Raising a lower bound a few operators at a time: one C–H σ bond and two C–N σ bonds of diaziridine with its C–H5 bond stretched to 1.25 Å

Diaziridine (CH₄N₂, SMILES C1NN1, with its heavy atoms numbered from the left), with its C–H5 bond stretched from 1.09 to 1.25 Å. Bond lengths in Å: C–N2, C–N3 1.43. We keep 6 electrons in 6 atom-centred combinations of RHF/def2-SVP orbitals, and freeze the other 18. They are 1 = sp(C→N3), 2 = sp(N3→C), 3 = sp(C→N2), 4 = sp(N2→C), 5 = sp(C→H5), 6 = s(H5).

Let a_p and b_p remove an up and a down electron from orbital p, and E_pq = a_p†a_q + b_p†b_q. Then H = Σ h_pq E_pq + ½ Σ (pq|rs) (E_pq E_rs − δ_qr E_ps) is defined by these rounded integrals, with h_pq = h_qp and (pq|rs) = (qp|rs) = (rs|pq). Any others are set to zero. That can drop small repulsion integrals, apart from their mean field, which we add to h. With that and the rounding, this H is only a model of the active space. Energies are in millihartree.
h11 = −2778, h22 = −2496, h33 = −2779, h44 = −2486, h55 = −2818, h66 = −2052, h12 = −448, h13 = −102, h14 = −130, h15 = −97, h16 = −40, h23 = −127, h24 = −91, h25 = −35, h26 = −22, h34 = −449, h35 = −93, h36 = −34, h45 = −28, h46 = −15, h56 = −297
(11|11) = 766, (11|22) = 501, (11|33) = 621, (11|44) = 386, (11|55) = 629, (11|66) = 348, (22|22) = 903, (22|33) = 386, (22|44) = 351, (22|55) = 369, (22|66) = 248, (33|33) = 767, (33|44) = 501, (33|55) = 629, (33|66) = 348, (44|44) = 903, (44|55) = 366, (44|66) = 243, (55|55) = 791, (55|66) = 462, (66|66) = 759
(12|12) = 16, (13|13) = 54, (15|15) = 61, (16|16) = 4, (25|25) = 4, (34|34) = 16, (35|35) = 62, (36|36) = 5, (45|45) = 3, (56|56) = 14
(11|12) = 23, (11|13) = 41, (11|14) = 5, (11|15) = 30, (11|16) = 13, (11|23) = 6, (11|34) = −3, (11|35) = −22, (11|36) = 12, (11|45) = 9, (11|46) = −3, (11|56) = −20, (22|12) = 11, (22|13) = 45, (22|14) = 3, (22|15) = 24, (22|16) = 12, (22|23) = −7, (22|25) = −24, (22|26) = −3, (22|35) = −10, (22|36) = 7, (22|56) = −9, (33|12) = −3, (33|13) = 41, (33|14) = 6, (33|15) = −17, (33|16) = 10, (33|23) = 5, (33|25) = 8, (33|34) = 23, (33|35) = 26, (33|36) = 15, (33|46) = −3, (33|56) = −20, (44|13) = 45, (44|14) = −7, (44|15) = −11, (44|16) = 7, (44|23) = 3, (44|26) = −3, (44|34) = 11, (44|35) = 21, (44|36) = 13, (44|45) = −23, (44|46) = −7, (44|56) = −10, (55|12) = −6, (55|14) = 6, (55|15) = 22, (55|23) = 6, (55|25) = 13, (55|34) = −6, (55|35) = 15, (55|36) = 4, (55|45) = 13, (66|13) = −9, (66|14) = 3, (66|15) = 15, (66|16) = −15, (66|25) = 8, (66|35) = 11, (66|36) = −15, (66|45) = 8, (66|56) = 19
(12|13) = 6, (12|15) = 7, (12|35) = −4, (13|16) = 4, (13|25) = −4, (13|34) = 6, (13|36) = 4, (13|45) = −4, (13|56) = −5, (15|16) = −3, (15|25) = −5, (15|34) = −4, (15|35) = −4, (15|36) = −4, (15|56) = 3, (16|35) = −4, (34|35) = 7, (35|36) = −3, (35|45) = −6, (35|56) = 4

E₀ is the lowest energy of this finite-basis H for 6 electrons with total spin 0. ⟨H⟩ is linear in the moments γ_pq = ⟨E_pq⟩ and Γ(pq|rs) = ⟨E_pq E_rs⟩ − δ_qr γ_ps, the spin-free one- and two-electron reduced density matrices (RDMs). As H is real, we can take the state to be real, with γ_pq = γ_qp and Γ(pq|rs) = Γ(rs|pq) = Γ(qp|sr). Minimizing ⟨H⟩ over all values of the moments that meet a chosen set of necessary conditions is a semidefinite program, and gives a lower bound (the variational 2-RDM method, or bootstrap).

Our operators are the excitations E_pq, the triplet excitations M_pq = √6 b_p†a_q, the singlet pairs S_pq = b_q a_p + b_p a_q, the triplet pairs T_pq = √6 a_q a_p, the hole pairs S† and T†, and c_p = √2 a_p and c†. The square roots only clear fractions. Averaging a state over all directions of its spin leaves γ and Γ unchanged, so we always do so, for trial states too. Then γ and Γ determine the averages of our operators' products. Normal ordering gives
⟨E_pq†E_rs⟩ = δ_pr γ_qs + Γ(qp|rs)
⟨S_pq†S_rs⟩ = Γ(pr|qs) + Γ(ps|qr)
⟨T_pq†T_rs⟩ = Γ(pr|qs) − Γ(ps|qr)
For holes, add 2δ_pq w_rs + 2δ_rs w_pq − δ_ps w_rq − δ_rq w_ps to each Γ(pq|rs), where w = δ − γ.

The N-representability conditions that we impose are:
- Sum rules, two for the number of electrons and one for the total spin: Σ γ_pp = 6, Σ_r Γ(pq|rr) = 5γ_pq and Σ_r Γ(pr|rq) = −γ_pq.
- Box bounds: 0 ≤ γ_pp ≤ 2, 0 ≤ Γ(pp|qq) ≤ 4, and any other γ is within ±1 and Γ within ±2.
- ⟨A†A⟩ ≥ 0 for each single operator A above.
- The square O†O has ⟨O†O⟩ ≥ 0 for every real combination O of the operators in a chosen basis, so that their moment matrix ⟨A†B⟩ is positive semidefinite. It has a block for each type of operator, and the constant 1 counts as type E. Complete blocks give the P (S, T), Q (S†, T†) and G (E, M) conditions.

This H is small enough to diagonalize, so we do that first. To make a trial state, we take the main kets of the exact lowest state, and optimize and round their amplitudes. This trial state, which we don't normalize, gives an upper bound. In its kets, pq creates the singlet pair a_p†b_q† + a_q†b_p†, and pp creates a_p†b_p†.
ψ = 50|12 44 56⟩ + 50|22 34 56⟩ + 49|12 34 56⟩ + 45|12 44 55⟩ + 45|22 34 55⟩ + 44|22 44 56⟩ + 43|12 34 55⟩ + 43|22 44 55⟩ + 37|11 44 56⟩ + 37|12 34 66⟩ + 37|22 33 56⟩ + 34|11 34 56⟩ + 34|12 33 56⟩ + 34|12 44 66⟩ + 34|22 34 66⟩ + 32|11 44 55⟩ + 32|22 33 55⟩ + 28|11 34 55⟩ + 28|12 33 55⟩ + 28|22 44 66⟩ + 27|11 34 66⟩ + 27|11 44 66⟩ + 27|12 33 66⟩ + 27|22 33 66⟩ + 22|11 33 56⟩ + 18|11 33 66⟩ + 17|11 33 55⟩ − 6|14 22 56⟩ − 6|23 44 55⟩ − 6|23 44 56⟩ − 5|14 22 55⟩ + 4|11 24 56⟩ − 4|13 22 56⟩ − 4|13 44 56⟩ − 4|14 22 66⟩ − 4|23 44 66⟩ + 4|24 33 56⟩ + 3|11 24 55⟩ + 3|11 24 66⟩ − 3|12 46 55⟩ − 3|13 22 55⟩ − 3|13 22 66⟩ − 3|13 44 55⟩ − 3|13 44 66⟩ − 3|22 46 55⟩ + 3|24 33 55⟩ + 2|11 23 55⟩ + 2|11 23 56⟩ + 2|11 23 66⟩ − 2|11 46 55⟩ + 2|13 24 55⟩ + 2|14 25 36⟩ + 2|14 33 55⟩ + 2|14 33 56⟩ + 2|15 26 44⟩ + 2|16 23 45⟩ + 2|22 35 46⟩ − 2|22 36 55⟩ + 2|24 33 66⟩ − |11 22 34⟩ − |11 26 34⟩ − |11 33 46⟩ − |12 33 44⟩ − |12 33 46⟩ − |12 36 55⟩ + |12 45 66⟩ + |13 24 66⟩ − |26 34 55⟩
Its energy is U ≈ −11118.680, and its correlation energy, counted from the determinant of its most occupied natural orbitals, is 55. The orbitals hold 0.86, 1.14, 0.86, 1.14, 1.07 and 0.93 electrons. By the gap we mean U minus the lower bound, and by a gain or loss a rise or fall of the lower bound. We also solve with complete blocks beforehand, and use that bound and E₀ to judge our progress and decide when to stop.

We start from 36 operators, and add 21 by a quick search that, after each solve, takes the candidate with the highest estimated gain per operator. That gives this basis:
Complete blocks: M
Block E: E11, E12, E21, E22, E33, E34, E43, E44, E55
Block S: S56, S66
Block S†: S11†, S12†, S22†, S24†, S33†, S34†, S44†, S55†, S56†, S66†
The bound is then −11155.3.

At each step we look for single operators or small groups that would rule out the current minimizer, and shortlist them, mainly by cheap estimates that use ψ. We try each candidate by solving again, and keep the one that raises the bound most per operator. Those that we show or work through are picked afterwards: the winner, and a sample that favours large gains and violations. Choices are made before rounding, and ties or very near ties are broken arbitrarily. Gains, losses and computed bounds follow from the rounded gaps, so a very small gain or loss shows as zero. Moments, matrix entries, weights and other diagnostics are each rounded from unrounded values, so they can disagree in the last digits, or show as zero when small. Numbers are computed in floating point unless they are called proved. Proved bounds are rounded outwards, and the windows between them come from the printed numbers, as do percentages. By the minimizer we mean the optimal moments, taken near their analytic centre if they aren't unique.

The dual solution is a certificate: it writes ⟨H⟩ as the bound plus nonnegative terms, such as weighted squares. A term's slack is its value in ψ, so the slacks add up to the gap and show where the bound, or ψ, falls short. In a tight certificate, an operator's square can therefore have a large weight only if the operator nearly annihilates ψ. A certificate's split into squares isn't unique, so squares that we quote in different places can come from different splits. If a square averages to −v at the minimizer, forcing it up to zero should raise the bound by about kv²/2, where k is its stiffness. A new operator often gains more than that, since it allows other squares too. One extra solve gives the stiffness of every square: 1/k = gᵀ(∇²Φ)⁻¹g, where g is the gradient of that average with respect to the independent moments, and Φ = −μ Σ log det is the interior-point solver's barrier, summed over the blocks and scalar inequalities, at the central path's point with μ = gap/200.

Step 1. The gap is 36.6. We try 30 candidates, and show 10.
Terms with most slack, taking at most one from each block: the square of E44 + 0.74 E22 − 0.73 E11 − 0.63 E43 + … with weight 78 has 5; the square of M66 + 0.95 M44 + 0.87 M34 + 0.79 M22 + … with weight 26 has 5.
The off-diagonal moments that lower the minimizer's energy most, relative to ψ, are γ35 = 0.08 (0.02 in ψ; coefficient −186 in ⟨H⟩, counting every term with this moment), γ24 = 0.14 (0.09 in ψ; coefficient −182 in ⟨H⟩), Γ(11|35) = 0.16 (0.01 in ψ; coefficient −44 in ⟨H⟩) and Γ(13|44) = −0.17 (−0.11 in ψ; coefficient 90 in ⟨H⟩).
add | lowest eigenvector of the enlarged matrix | eigenvalue −v | eigenvector's square in ψ | k | kv²/2 | gain
E23 | 0.6 E33 − 0.5 E22 − 0.5 E11 + 0.2 E23 + … | −0.013 | 0.0061 | 17000 | 1.4 | 2.2
E25 | 0.5 E44 − 0.5 E33 − 0.5 E43 − 0.3 E25 + … | −0.044 | 0.041 | 1100 | 1.1 | 2.3
E26 | 0.6 E44 − 0.5 E43 − 0.4 E33 − 0.3 E26 + … | −0.044 | 0.043 | 910 | 0.9 | 2.1
E31 | 0.5 E44 − 0.5 E11 + 0.5 E33 + 0.2 E31 + … | −0.013 | 0.0079 | 16000 | 1.4 | 2.2
E42 | 0.6 E33 − 0.5 E22 − 0.5 E11 − 0.2 E42 + … | −0.013 | 0.0090 | 18000 | 1.5 | 2.5
E51, E61 | 0.5 E51 − 0.5 E33 + 0.5 E61 + 0.4 E22 + … | −0.047 | 0.029 | 1400 | 1.5 | 2.5
E56 | 0.6 E55 − 0.4 E44 − 0.4 E56 − 0.3 E22 + … | −0.020 | 0.020 | 4600 | 0.9 | 1.1
E66 | 0.6 E55 + 0.5 E66 − 0.4 E22 − 0.3 E44 + … | −0.019 | 0.0028 | 5600 | 1.0 | 2.0
S33, S34, S55 | 0.6 S56 − 0.5 S55 − 0.5 S33 + 0.3 S34 + … | −0.044 | 0.0056 | 1500 | 1.5 | 1.0
S55 | 0.7 S55 − 0.7 S56 + 0.1 S66 | −0.015 | 0.0034 | 1600 | 0.2 | 0.2
We keep E42, which moves an electron from sp(N3→C) to sp(N2→C). The new certificate has E42 in the square of E22 − 0.84 E33 − 0.8 E44 + 0.18 E42 + …, with weight 116, and its cross terms with E42 supply −33 of the coefficient −182 of γ24 in ⟨H⟩.

Step 2. The gap is 34.1. We try 30 candidates, and show 9.
Slack in each block or other part of the certificate, leaving out any that rounds to zero: single operators 0.6, E 7.1, M 23.0, S 0.3, S† 3.1.
The minimizer has γ11 = 0.8783 (0.862 in ψ), Γ(22|22) = 0.5135 (0.56 in ψ), Γ(11|11) = 0.2680 (0.284 in ψ), γ22 = 1.1265, γ24 = 0.126, Γ(11|22) = 0.6124, Γ(11|24) = 0.126, Γ(22|24) = 0.083 and Γ(24|42) = −0.68. For O = E11 + E22 + 0.1 E42 − 2,
⟨O†O⟩ = [γ11 + Γ(11|11)] + [γ22 + Γ(22|22)] + 0.01[γ22 + Γ(24|42)] + 4 + 2Γ(11|22) + 0.2Γ(11|24) − 4γ11 + 0.2Γ(22|24) − 4γ22 − 0.4γ24 = 6.7908 (diagonal) − 6.8030 (cross terms) = −0.0122, against 0.0053 in ψ.
Adding the constant would give the enlarged matrix the lowest eigenvalue −0.0040, whose eigenvector's square has stiffness 120000, which suggests a gain of 1.0. It gains 2.3.
Other candidates:
add | eigenvector | −v | in ψ | k | kv²/2 | gain
E23 | 0.6 E22 − 0.6 E33 + 0.4 E11 − 0.2 E23 + … | −0.013 | 0.0045 | 17000 | 1.4 | 2.4
E24 | 0.5 E11 − 0.5 E44 + 0.5 E22 − 0.2 E24 + … | −0.014 | 0.0048 | 17000 | 1.7 | 2.8
E25 | 0.5 E44 − 0.5 E43 − 0.5 E33 − 0.3 E25 + … | −0.044 | 0.041 | 1100 | 1.1 | 2.4
E26 | 0.6 E44 − 0.5 E43 − 0.4 E33 − 0.3 E26 + … | −0.046 | 0.044 | 900 | 1.0 | 2.4
E45 | 0.5 E11 − 0.5 E22 + 0.5 E21 + 0.3 E45 + … | −0.036 | 0.035 | 1100 | 0.7 | 1.6
E53, E63 | 0.6 E53 − 0.5 E11 + 0.5 E63 + 0.3 E44 + … | −0.048 | 0.026 | 1200 | 1.4 | 2.9
E56 | 0.6 E55 − 0.4 E44 − 0.4 E56 + 0.3 E43 + … | −0.022 | 0.022 | 4000 | 1.0 | 1.2
S35† | 0.7 S55† + 0.5 S33† + 0.3 S56† + 0.2 S35† + … | −0.019 | 0.025 | 3400 | 0.6 | 0.9
We keep E24, which moves an electron from sp(N2→C) to sp(N3→C).

Step 3. The gap is 31.3. We try 30 candidates, and show 10.
The minimizer has Γ(11|66) = 0.86 (0.82 in ψ) and Γ(22|22) = 0.52 (0.56 in ψ). For A = E11, B = E22, C = E55 and D = E66,
⟨A†A⟩ = γ11 + Γ(11|11) = 1.137
⟨A†B⟩ = Γ(11|22) = 0.609, ⟨B†B⟩ = γ22 + Γ(22|22) = 1.653
⟨A†C⟩ = Γ(11|55) = 0.887, ⟨B†C⟩ = Γ(22|55) = 1.256, ⟨C†C⟩ = γ55 + Γ(55|55) = 1.504
⟨A†D⟩ = Γ(11|66) = 0.857, ⟨B†D⟩ = Γ(22|66) = 1.020, ⟨C†D⟩ = Γ(55|66) = 0.618, ⟨D†D⟩ = γ66 + Γ(66|66) = 1.239
So O = A + B − C − D has ⟨O†O⟩ = −0.053, against 0.011 in ψ.
Adding E66 would give eigenvalue −0.022 and stiffness 5700, so we expect 1.4. It gains 2.4.
Other candidates:
add | eigenvector | −v | in ψ | k | kv²/2 | gain
1 | 0.5 E22 + 0.4 E44 − 0.2 E43 − 0.7 + … | −0.0041 | 0.0056 | 130000 | 1.1 | 2.4
E15 | 0.6 E33 + 0.5 E43 − 0.5 E44 − 0.3 E15 + … | −0.043 | 0.045 | 860 | 0.8 | 2.1
E25 | 0.5 E33 − 0.5 E44 + 0.5 E43 + 0.3 E25 + … | −0.047 | 0.042 | 990 | 1.1 | 2.5
E25, E51, E61 | 0.5 E33 − 0.5 E51 − 0.4 E61 − 0.4 E44 + … | −0.078 | 0.055 | 540 | 1.6 | 3.2
E26 | 0.6 E44 − 0.5 E43 − 0.4 E33 − 0.3 E26 + … | −0.049 | 0.047 | 780 | 0.9 | 2.1
E45 | 0.5 E11 − 0.5 E22 + 0.5 E21 + 0.3 E45 + … | −0.038 | 0.036 | 1100 | 0.8 | 1.9
E65 | 0.6 E55 − 0.5 E22 − 0.4 E44 + 0.3 E65 + … | −0.011 | 0.023 | 4200 | 0.3 | 0.4
S33, S34, S55 | 0.6 S56 − 0.5 S55 − 0.5 S33 + 0.3 S34 + … | −0.046 | 0.0061 | 1500 | 1.6 | 1.3
S35† | 0.7 S55† + 0.5 S33† + 0.3 S34† + 0.2 S35† + … | −0.021 | 0.028 | 3400 | 0.7 | 1.1
We keep E25, which moves an electron from sp(C→H5) to sp(N3→C).

Step 4. The gap is 28.80. We try 30 candidates, and show 8.
The minimizer has Γ(36|45) = 0.05 (0.00 in ψ; coefficient 0 in ⟨H⟩) and Γ(16|25) = 0.04 (0.00 in ψ; coefficient 0 in ⟨H⟩). For A = T56, B = T34 and C = T12,
⟨A†A⟩ = Γ(55|66) − Γ(56|65) = 0
⟨A†B⟩ = Γ(35|46) − Γ(36|45) = −0.038, ⟨B†B⟩ = Γ(33|44) − Γ(34|43) = 0.02
⟨A†C⟩ = Γ(15|26) − Γ(16|25) = −0.03, ⟨B†C⟩ = Γ(13|24) − Γ(14|23) = −0.03, ⟨C†C⟩ = Γ(11|22) − Γ(12|21) = 0.02
So O = A + 0.8B + 0.7C has ⟨O†O⟩ = −0.11, against 0.006 in ψ.
Adding T12, T34 and T56 would give eigenvalue −0.052 and stiffness 320, so we expect 0.43. They gain 0.37.
Other candidates:
add | eigenvector | −v | in ψ | k | kv²/2 | gain
1 | 0.4 E22 + 0.4 E44 − 0.3 E43 − 0.7 + … | −0.0032 | 0.0049 | 130000 | 0.67 | 2.22
E45 | 0.5 E22 − 0.5 E11 − 0.5 E21 − 0.3 E45 + … | −0.046 | 0.041 | 910 | 1.0 | 2.23
E46 | 0.6 E22 − 0.5 E21 − 0.4 E11 − 0.3 E46 + … | −0.044 | 0.042 | 770 | 0.75 | 2.01
S33, S34 | 0.7 S66 + 0.5 S33 − 0.4 S56 − 0.3 S34 | −0.030 | 0.0057 | 1700 | 0.77 | 0.81
S33, S34, S55 | 0.6 S56 − 0.5 S33 − 0.5 S55 + 0.3 S34 + … | −0.048 | 0.0075 | 1500 | 1.7 | 1.31
S15† | 0.7 S55† + 0.4 S56† + 0.3 S12† + 0.2 S15† + … | −0.011 | 0.016 | 5100 | 0.31 | 0.56
S35† | 0.6 S55† + 0.5 S33† + 0.4 S34† + 0.2 S35† + … | −0.019 | 0.029 | 3500 | 0.63 | 1.01
We keep E45, which moves an electron from sp(C→H5) to sp(N2→C).

Step 5. The gap is 26.57. We try 31 candidates, and show 11.
Terms with most slack: the square of M44 + 0.92 M66 + 0.84 M22 − 0.72 M21 + … with weight 26 has 4.4; the square of E44 + 0.96 E22 − 0.81 E11 − 0.8 E33 + … with weight 70 has 4.0; the square of S56† + 0.72 S66† + 0.63 S55† + 0.49 S34† + … with weight 46 has 2.1.
(a) The minimizer has Γ(55|55) = 0.442 (0.466 in ψ) and γ35 = 0.07 (0.02 in ψ; coefficient −186 in ⟨H⟩). For A = S55†, B = S66† and C = S35†,
⟨A†A⟩ = 4 − 4γ55 + 2Γ(55|55) = 0.615
⟨A†B⟩ = 2Γ(56|56) = 0.7376, ⟨B†B⟩ = 4 − 4γ66 + 2Γ(66|66) = 0.886
⟨A†C⟩ = −2γ35 + 2Γ(35|55) = −0.103, ⟨B†C⟩ = 2Γ(36|56) = −0.041, ⟨C†C⟩ = 2 − γ33 − γ55 + Γ(33|55) + Γ(35|53) = 0.44
So O = A − 0.8B + 0.2C has ⟨O†O⟩ = −0.0086, against 0.027 in ψ.
Adding S35† would give eigenvalue −0.020 and stiffness 3500, so we expect 0.70. It gains 1.01.
(b) The minimizer has Γ(22|22) = 0.526 (0.559 in ψ) and γ11 = 0.870 (0.862 in ψ). For A = E11, B = E22, C = E42 and D = 1,
⟨A†A⟩ = γ11 + Γ(11|11) = 1.1371
⟨A†B⟩ = Γ(11|22) = 0.6072, ⟨B†B⟩ = γ22 + Γ(22|22) = 1.6576
⟨A†C⟩ = Γ(11|24) = 0.078, ⟨B†C⟩ = Γ(22|24) = 0.061, ⟨C†C⟩ = γ22 + Γ(24|42) = 0.45
⟨A†D⟩ = γ11 = 0.86986, ⟨B†D⟩ = γ22 = 1.13183, ⟨C†D⟩ = γ24 = 0.0959, ⟨D†D⟩ = 1
So O = A + B + 0.1C − 2D has ⟨O†O⟩ = −0.0037, against 0.0053 in ψ.
Adding the constant would give eigenvalue −0.0027 and stiffness 130000, so we expect 0.47. It gains 2.11.
Gains from other candidates: E13 → 0.27; E53 and E64 → 1.59; E63 → 0.47; E66 → 2.11; S33, S34 and S55 → 1.03; S14† → 0.73; S23† → 0.60; T45 and T56 → 0.92; T12†, T34† and T56† → 0.34.
We keep the constant.

Step 6. The gap is 24.46. We try 31 candidates.
Off the diagonal, the energy is lowered most by γ35 = 0.047 (0.017 in ψ; coefficient −186 in ⟨H⟩), γ15 = 0.022 (0.003 in ψ; coefficient −194 in ⟨H⟩) and γ14 = 0.003 (−0.010 in ψ; coefficient −260 in ⟨H⟩).
As a check, we then solve for each operator not yet in block E, with these gains: E13 → 0.99; E14 → 0.30; E15 → 0.50; E16 → 0.08; E23 → 0.45; E26 → 0.60; E31 → 0.98; E32 → 0.32; E35 → 0.36; E36 → 0.07; E41 → 0.23; E46 → 0.40; E51 → 0.58; E52 → 0.17; E53 → 0.91; E54 → 0.42; E56 → 1.00; E61 → 0.31; E62 → 0.38; E63 → 0.55; E64 → 0.62; E65 → 0.05; E66 → 0.00.
And for each not yet in block S: S11 → 0.24; S12 → 0.03; S13 → 0.08; S14 → 0.00; S15 → 0.00; S16 → 0.00; S22 → 0.04; S23 → 0.00; S24 → 0.01; S25 → 0.00; S26 → 0.02; S33 → 0.23; S34 → 0.03; S35 → 0.03; S36 → 0.01; S44 → 0.04; S45 → 0.03; S46 → 0.04; S55 → 0.05.
The best of these is also the best of our candidates. We keep E56, which moves an electron from s(H5) to sp(C→H5). The operator E56 − 0.9 E55 takes an electron from the antibonding combination of s(H5) and sp(C→H5), φ6 − 0.9φ5 (where φ_p is orbital p), which holds only 0.03 electrons. So its square averages to only 0.081 in ψ, against 1.5 for E56 alone.

Step 7. The gap is 23.46. We try 32 candidates, and show 8.
add | eigenvector | −v | in ψ | k | kv²/2 | gain
E13 | 0.6 E13 + 0.6 E24 + 0.3 E44 − 0.3 E55 + … | −0.015 | 0.0083 | 4100 | 0.46 | 1.01
E15, E26 | 0.6 E26 + 0.5 E15 − 0.4 E44 + 0.3 E22 + … | −0.038 | 0.0094 | 1800 | 1.3 | 1.67
E31 | 0.6 E31 + 0.6 E42 + 0.3 E44 + 0.3 E22 + … | −0.015 | 0.0083 | 4400 | 0.50 | 1.02
E61 | 0.6 E11 + 0.5 E21 − 0.5 E22 − 0.06 E61 + … | −0.0019 | 0.0059 | 87000 | 0.16 | 0.33
E65 | 0.8 E55 + 0.3 E65 − 0.3 E56 − 0.2 E11 + … | −0.011 | 0.011 | 5700 | 0.34 | 1.45
S11, S12, S55 | 0.6 S11 − 0.5 S56 + 0.5 S55 − 0.4 S12 + … | −0.039 | 0.0068 | 1500 | 1.1 | 0.80
S15† | 0.5 S55† + 0.5 S12† + 0.4 S11† + 0.1 S15† + … | −0.010 | 0.016 | 6400 | 0.32 | 0.45
S35† | 0.5 S33† + 0.5 S55† + 0.4 S34† + 0.2 S35† + … | −0.012 | 0.017 | 6100 | 0.44 | 0.56
We keep E65, which moves an electron from sp(C→H5) to s(H5).

Step 8. The gap is 22.01. We try 31 candidates, and show 11.
(a) The minimizer has Γ(13|31) = −0.41 (−0.37 in ψ; coefficient 54 in ⟨H⟩) and Γ(24|42) = −0.673 (−0.649 in ψ; coefficient 0 in ⟨H⟩). For A = E13, B = E24 and C = E11,
⟨A†A⟩ = γ33 + Γ(13|31) = 0.4600
⟨A†B⟩ = Γ(13|42) = −0.4597, ⟨B†B⟩ = γ44 + Γ(24|42) = 0.4576
⟨A†C⟩ = γ13 + Γ(11|13) = −0.138, ⟨B†C⟩ = Γ(11|24) = 0.078, ⟨C†C⟩ = γ11 + Γ(11|11) = 1.14
So O = A + B + 0.05C has ⟨O†O⟩ = −0.0050, against 0.021 in ψ.
Adding E13 would give eigenvalue −0.021 and stiffness 3100, so we expect 0.68. It gains 1.66.
(b) The minimizer has Γ(13|31) = −0.41 (−0.37 in ψ; coefficient 54 in ⟨H⟩) and Γ(24|42) = −0.673 (−0.649 in ψ; coefficient 0 in ⟨H⟩). For A = E31, B = E42, C = E22 and D = E43,
⟨A†A⟩ = γ11 + Γ(13|31) = 0.458
⟨A†B⟩ = Γ(13|42) = −0.4597, ⟨B†B⟩ = γ22 + Γ(24|42) = 0.461
⟨A†C⟩ = Γ(13|22) = −0.121, ⟨B†C⟩ = Γ(22|24) = 0.057, ⟨C†C⟩ = γ22 + Γ(22|22) = 1.67
⟨A†D⟩ = Γ(13|43) = −0.049, ⟨B†D⟩ = γ23 + Γ(24|43) = 0.103, ⟨C†D⟩ = Γ(22|34) = 1.08, ⟨D†D⟩ = γ33 + Γ(34|43) = 1.45
So O = A + B + 0.1C − 0.1D has ⟨O†O⟩ = −0.014, against 0.014 in ψ.
Adding E31 would give eigenvalue −0.019 and stiffness 3200, so we expect 0.58. It gains 1.67.
Gains from other candidates: E26 → 0.49; E51 and E62 → 1.67; E54 → 0.57; S11 and S12 → 0.45; S33, S34 and S55 → 0.91; S23† → 0.52; S26† → 0.47; S35† → 0.69; S46† → 0.57.
We keep E31, which moves an electron from sp(C→N3) to sp(C→N2). The new certificate has E31 in the square of E44 + 0.91 E22 + 0.64 E31 − 3.77 + …, with weight 65, and its cross terms with E31 supply 84 of the coefficient 90 of Γ(13|44) in ⟨H⟩.

Step 9. The gap is 20.34. We try 33 candidates, and show 12.
(a) The minimizer has Γ(46|64) = −0.577 (−0.54 in ψ; coefficient 0 in ⟨H⟩), Γ(35|53) = −0.519 (−0.47 in ψ; coefficient 62 in ⟨H⟩), γ55 = 1.068, γ66 = 0.930 and Γ(35|64) = −0.453. For O = E46 + 0.8 E35,
⟨O†O⟩ = [γ66 + Γ(46|64)] + 0.64[γ55 + Γ(35|53)] + 1.6Γ(35|64) = 0.353 + 0.351 − 0.725 = −0.021, against 0.025 in ψ.
Adding E35 and E46 would give eigenvalue −0.044 and stiffness 1900, so we expect 1.8. They gain 2.38, and separately they gain 1.01 and 0.44.
(b) The minimizer has Γ(13|51) = −0.06 (−0.01 in ψ; coefficient 0 in ⟨H⟩) and Γ(15|51) = −0.52 (−0.47 in ψ; coefficient 61 in ⟨H⟩). For A = E51, B = E62, C = E31 and D = E42,
⟨A†A⟩ = γ11 + Γ(15|51) = 0.351
⟨A†B⟩ = Γ(15|62) = −0.452, ⟨B†B⟩ = γ22 + Γ(26|62) = 0.552
⟨A†C⟩ = Γ(13|51) = −0.062, ⟨B†C⟩ = Γ(13|62) = 0.026, ⟨C†C⟩ = γ11 + Γ(13|31) = 0.47
⟨A†D⟩ = Γ(15|42) = 0.009, ⟨B†D⟩ = Γ(24|62) = −0.007, ⟨C†D⟩ = Γ(13|42) = −0.467, ⟨D†D⟩ = γ22 + Γ(24|42) = 0.48
So O = A + 0.8B + 0.6C + 0.6D has ⟨O†O⟩ = −0.059, against 0.029 in ψ.
Adding E51 and E62 would give eigenvalue −0.047 and stiffness 2200, so we expect 2.4. They gain 2.90, and separately they gain 0.96 and 0.59.
Gains from other candidates: E15 and E26 → 2.49; E23 → 0.61; E51 → 0.96; E53 → 1.10; E53 and E64 → 2.45; E63 → 0.61; S11, S12 and S55 → 0.80; S14† → 0.32; S23† → 0.32; S35† → 0.80.
We keep E51 and E62. To see why E51 and E62 go together, note that E51|12 34 56⟩ = −E62|22 34 55⟩. These kets have amplitudes 49 and 45 in ψ, so they cancel in E51 + 1.1 E62. Its square averages to 0.083 in ψ, against 0.39 for E51 alone. The new certificate has E62 in the square of E51 − 0.85 E44 + 0.76 E62 + 1.85 + …, with weight 35.

Step 10. The gap is 17.44. We try 32 candidates, and show 12.
(a) The minimizer has Γ(35|35) = −0.04 (0.00 in ψ; coefficient 62 in ⟨H⟩) and Γ(35|45) = 0.024 (0.002 in ψ; coefficient −12 in ⟨H⟩). For A = S33, B = S55, C = S34 and D = S56,
⟨A†A⟩ = 2Γ(33|33) = 0.550
⟨A†B⟩ = 2Γ(35|35) = −0.081, ⟨B†B⟩ = 2Γ(55|55) = 0.90
⟨A†C⟩ = 2Γ(33|34) = 0.797, ⟨B†C⟩ = 2Γ(35|45) = 0.048, ⟨C†C⟩ = Γ(33|44) + Γ(34|43) = 1.18
⟨A†D⟩ = 2Γ(35|36) = −0.008, ⟨B†D⟩ = 2Γ(55|56) = 1.050, ⟨C†D⟩ = Γ(35|46) + Γ(36|45) = 0.067, ⟨D†D⟩ = Γ(55|66) + Γ(56|65) = 1.23
So O = A + 0.9B − 0.7C − 0.7D has ⟨O†O⟩ = −0.11, against 0.018 in ψ.
Adding S33, S34 and S55 would give eigenvalue −0.041 and stiffness 1700, so we expect 1.4. They gain 0.85, and separately they gain 0.00, 0.00 and 0.00.
(b) The minimizer has Γ(35|53) = −0.51 (−0.47 in ψ; coefficient 62 in ⟨H⟩) and Γ(46|64) = −0.57 (−0.54 in ψ; coefficient 0 in ⟨H⟩). For A = E53, B = E64 and C = E62,
⟨A†A⟩ = γ33 + Γ(35|53) = 0.355
⟨A†B⟩ = Γ(35|64) = −0.456, ⟨B†B⟩ = γ44 + Γ(46|64) = 0.560
⟨A†C⟩ = Γ(26|53) = −0.02, ⟨B†C⟩ = γ24 + Γ(26|64) = 0.08, ⟨C†C⟩ = γ22 + Γ(26|62) = 0.57
So O = A + 0.8B − 0.1C has ⟨O†O⟩ = −0.019, against 0.021 in ψ.
Adding E53 and E64 would give eigenvalue −0.032 and stiffness 2100, so we expect 1.1. They gain 1.95, and separately they gain 0.83 and 0.54.
Gains from other candidates: E32 → 0.28; E35 → 0.66; E35 and E46 → 1.62; E41 → 0.72; E53 → 0.83; E64 → 0.54; S11, S12 and S55 → 0.71; S13† → 0.26; S35† → 0.67; S45† → 0.38.
We keep E53 and E64. Note that E53|12 34 56⟩ = −E64|12 44 55⟩. These kets have amplitudes 49 and 45 in ψ, so they cancel in E53 + 1.1 E64. Its square averages to 0.085 in ψ, against 0.39 for E53 alone. The new certificate has E64 in the square of E11 − 0.97 E53 − 0.76 E64 + 0.27 E65 − 3.21 + …, with weight 36, and its cross terms with E64 supply −15 of the coefficient −56 of γ45 in ⟨H⟩.

Step 11. The gap is 15.49. We try 31 candidates, and show 10.
Off the diagonal, the energy is lowered most by γ35 = 0.041 (0.017 in ψ; coefficient −186 in ⟨H⟩), γ15 = 0.019 (0.003 in ψ; coefficient −194 in ⟨H⟩) and Γ(35|35) = −0.04 (0.00 in ψ; coefficient 62 in ⟨H⟩).
add | eigenvector | −v | in ψ | k | kv²/2 | gain
E16 | 0.7 E51 + 0.5 E62 − 0.2 E25 − 0.2 E16 + … | −0.0057 | 0.014 | 16000 | 0.26 | 0.33
E41 | 0.4 E41 + 0.4 E53 + 0.4 E11 + 0.3 E64 + … | −0.0084 | 0.0064 | 4000 | 0.14 | 0.83
E54 | 0.5 E11 − 0.4 E55 + 0.4 E54 − 0.3 E31 + … | −0.0062 | 0.0067 | 5300 | 0.10 | 0.23
S11, S12, S55 | 0.6 S11 − 0.5 S56 + 0.4 S55 − 0.4 S12 + … | −0.043 | 0.0062 | 1600 | 1.5 | 0.76
S33, S34 | 0.6 S66 + 0.6 S33 − 0.4 S56 − 0.4 S34 | −0.030 | 0.0049 | 880 | 0.40 | 0.34
S14† | 0.5 S56† + 0.4 S55† + 0.4 S24† + 0.4 S14† + … | −0.015 | 0.012 | 1700 | 0.19 | 0.26
S15† | 0.5 S55† − 0.4 S44† + 0.4 S56† + 0.1 S15† + … | −0.0043 | 0.010 | 13000 | 0.12 | 0.25
S26† | 0.5 S44† − 0.4 S11† + 0.4 S34† − 0.1 S26† + … | −0.0038 | 0.0076 | 12000 | 0.09 | 0.21
S35† | 0.6 S55† + 0.5 S33† + 0.4 S56† + 0.1 S35† + … | −0.0062 | 0.012 | 11000 | 0.21 | 0.39
T46, T56 | T56 − 0.05 T46 | −0.0048 | 0.0035 | 15000 | 0.17 | 0.21
We keep E41, which moves an electron from sp(C→N3) to sp(N2→C). The operator E41 + 0.9 E31 puts an electron into the bonding combination of sp(N2→C) and sp(C→N2), φ4 + 0.9φ3, which already holds 1.97 electrons. So its square averages to only 0.030 in ψ, against 0.38 for E41 alone. The new certificate has E41 in the square of E11 + 0.43 E22 + 0.21 E41 + 0.2 E31 − 1.63 + …, with weight 238.

Step 12. The gap is 14.66. We try 31 candidates, and show 6.
Slack by part: single operators 0.1, E 4.1, M 8.1, S† 2.4.
add | eigenvector | −v | in ψ | k | kv²/2 | gain
E23 | 0.4 E23 + 0.3 E33 − 0.3 E24 − 0.3 E22 + … | −0.0076 | 0.0082 | 4200 | 0.12 | 0.53
E26 | 0.4 E26 − 0.4 E25 + 0.4 E51 + 0.3 E62 + … | −0.010 | 0.0094 | 2300 | 0.12 | 0.24
S11, S12 | 0.6 S66 + 0.6 S11 − 0.4 S56 − 0.4 S12 | −0.030 | 0.0050 | 1000 | 0.45 | 0.37
S35† | 0.5 S55† + 0.5 S33† + 0.4 S56† + 0.1 S35† + … | −0.0067 | 0.014 | 12000 | 0.27 | 0.40
S36† | 0.5 S33† + 0.5 S55† + 0.4 S56† − 0.09 S36† + … | −0.0049 | 0.011 | 13000 | 0.16 | 0.27
T46, T56 | T56 − 0.06 T46 | −0.0053 | 0.0037 | 15000 | 0.21 | 0.24
We keep E23, which moves an electron from sp(C→N2) to sp(N3→C). The operator E23 − 0.9 E24 takes an electron from the antibonding combination of sp(C→N2) and sp(N2→C), φ3 − 0.9φ4, which holds only 0.03 electrons. So its square averages to only 0.030 in ψ, against 0.38 for E23 alone. The new certificate has E23 in the square of E33 + 0.52 E44 + 0.19 E23 − 0.14 E22 − 1.57 + …, with weight 223, and its cross terms with E23 supply −148 of the coefficient −254 of γ23 in ⟨H⟩.

Step 13. The gap is 14.13. We try 48 candidates, and show 6.
Terms with most slack: the square of S56† + 0.81 S55† + 0.61 S12† + 0.6 S34† + … with weight 32 has 1.8; the square of M66 + 0.98 M22 + 0.69 M12 − 0.68 M43 + … with weight 23 has 1.5.
Gains from some candidates: E16 → 0.36; E35, E36 and E61 → 1.06; S11, S12 and S55 → 0.71; S35† → 0.37; S36† → 0.26; S45† → 0.31.
A larger group can help where its members can't. So when progress is slow, we may also add many of a block's operators at once, and repeatedly drop those that the certificate needs least. Of the groups along the way that are small enough for one step (never over 14) and keep over 15% of the gain that the pruning starts with, we take the one that gains most per operator. Blocks that are hardly violated or lack fewer than four operators are left out. A dash means that the operators added gain too little to be worth pruning, or that pruning left no such group.
block | lowest eigenvalue if complete | missing operators | gain from all | group left by pruning | its gain | per operator
E | −0.035 | 14 | 4.81 | E15, E26, E35, E46, E52, E54 | 2.71 | 0.45
S | −0.088 | 19 | 2.92 | S11, S12, S33, S34, S55 | 1.95 | 0.39
S† | −0.016 | 11 | 1.15 | S15†, S35† | 0.63 | 0.32
T | −0.023 | 15 | 0.88 | – | – | –
T† | −0.022 | 15 | 0.73 | – | – | –
We keep E15, E26, E35, E46, E52 and E54.

In tables, O combines the new operators, and perhaps some already in the basis, so that its square has a negative average at the minimizer.

Steps 14 to 16, showing only what we keep:
step | gap | add | O | ⟨O†O⟩ | in ψ | gain
14 | 11.42 | E13 | E13 + E24 + 0.3 E55 − 0.25 E56 − 0.15 E22 + 0.1 E43 | −0.0023 | 0.016 | 0.41
15 | 11.01 | E32 | E31 + 0.95 E13 + 0.9 E24 − 0.5 E32 + 0.4 E41 + 0.08 E44 | −0.0060 | 0.021 | 0.40
16 | 10.61 | E14 | (no short one found with round coefficients and a sizeable violation) | – | – | 0.37

Step 17. The gap is 10.24. We try 48 candidates, and show 6.
Slack by part: E 5.1, M 3.5, S† 1.6.
Terms with most slack: the square of E35 − 0.88 E15 + 0.82 E46 − 0.73 E22 + … with weight 25 has 1.5; the square of S56† + 0.66 S66† + 0.65 S55† + 0.38 S44† + … with weight 54 has 1.3.
Off the diagonal, the energy is lowered most by γ35 = 0.035 (0.017 in ψ; coefficient −186 in ⟨H⟩), γ15 = 0.016 (0.003 in ψ; coefficient −194 in ⟨H⟩), Γ(35|35) = −0.030 (−0.002 in ψ; coefficient 62 in ⟨H⟩) and Γ(15|15) = −0.030 (−0.002 in ψ; coefficient 61 in ⟨H⟩).
Gains from some candidates: E36 → 0.21; E61 → 0.18; S33 and S34 → 0.17; S15† → 0.11; S35† → 0.18; T12†, T34† and T45† → 0.35.
We again try pruning whole blocks.
block | lowest eigenvalue if complete | missing operators | gain from all | group left by pruning | its gain | per operator
E | −0.013 | 5 | 0.92 | E16, E36 | 0.47 | 0.24
S | −0.048 | 19 | 1.46 | S11, S12, S33, S34, S55 | 0.97 | 0.19
S† | −0.0073 | 11 | 0.66 | S15†, S35† | 0.29 | 0.15
T | −0.018 | 15 | 0.57 | T12, T34, T56 | 0.28 | 0.093
T† | −0.018 | 15 | 0.60 | T12†, T34†, T45† | 0.35 | 0.12
We keep E16 and E36.

With 25 operators added, the bound is −11128.45 and the gap is 9.77. We stop here to keep the program small.

To judge what completing one block would gain, we can add up kv²/2 over the negative eigenvectors that it would have at the last minimizer:
block | lowest eigenvalue | Σ kv²/2 | gain
E | −0.0080 | 0.27 | 0.45
S | −0.041 | 1.0 | 1.59
S† | −0.0073 | 0.23 | 0.56
T | −0.019 | 0.42 | 0.67
T† | −0.019 | 0.48 | 0.75
Completing every block, which gives all of P, Q and G, would leave a gap of 6.44. Adding the T1 and T2 conditions as well, ⟨O†O + OO†⟩ ≥ 0 for every cubic O, would leave 2.289.

The sum-of-squares certificate for the conditions that we chose, rounded to rational numbers and verified in exact arithmetic, proves E₀ ≥ −11128.46. These are some of its main squares:
weight | operator | slack
761 | E44 + 0.6 E33 + 0.48 E22 − 2.87 + … | 0.4
551 | E22 + 0.52 E11 − 0.23 E21 − 1.98 + … | 0.4
371 | E11 + 0.46 E21 + 0.42 E55 − 1.75 + … | 0.4
295 | E33 + 0.49 E43 − 0.34 E34 − 1.29 + … | 0.4
133 | M33 + 0.74 M44 + 0.54 M55 + 0.54 M66 + … | 0.5
87 | M66 + 0.78 M55 + 0.36 M56 + 0.32 M22 + … | 0.8
The sum E33 + E44 counts the electrons in sp(C→N2) and sp(N2→C) together, and that number fluctuates much less than its parts: its variance is 0.010 in ψ, against 0.40 for E44 alone.

With the trial state, we have proved −11128.46 ≤ E₀ ≤ −11118.68, a window of 9.78, or 18% of ψ's correlation energy. Our earlier diagonalization gave E₀ ≈ −11120.93, so the lower bound is off by 7.53 and the upper by 2.25.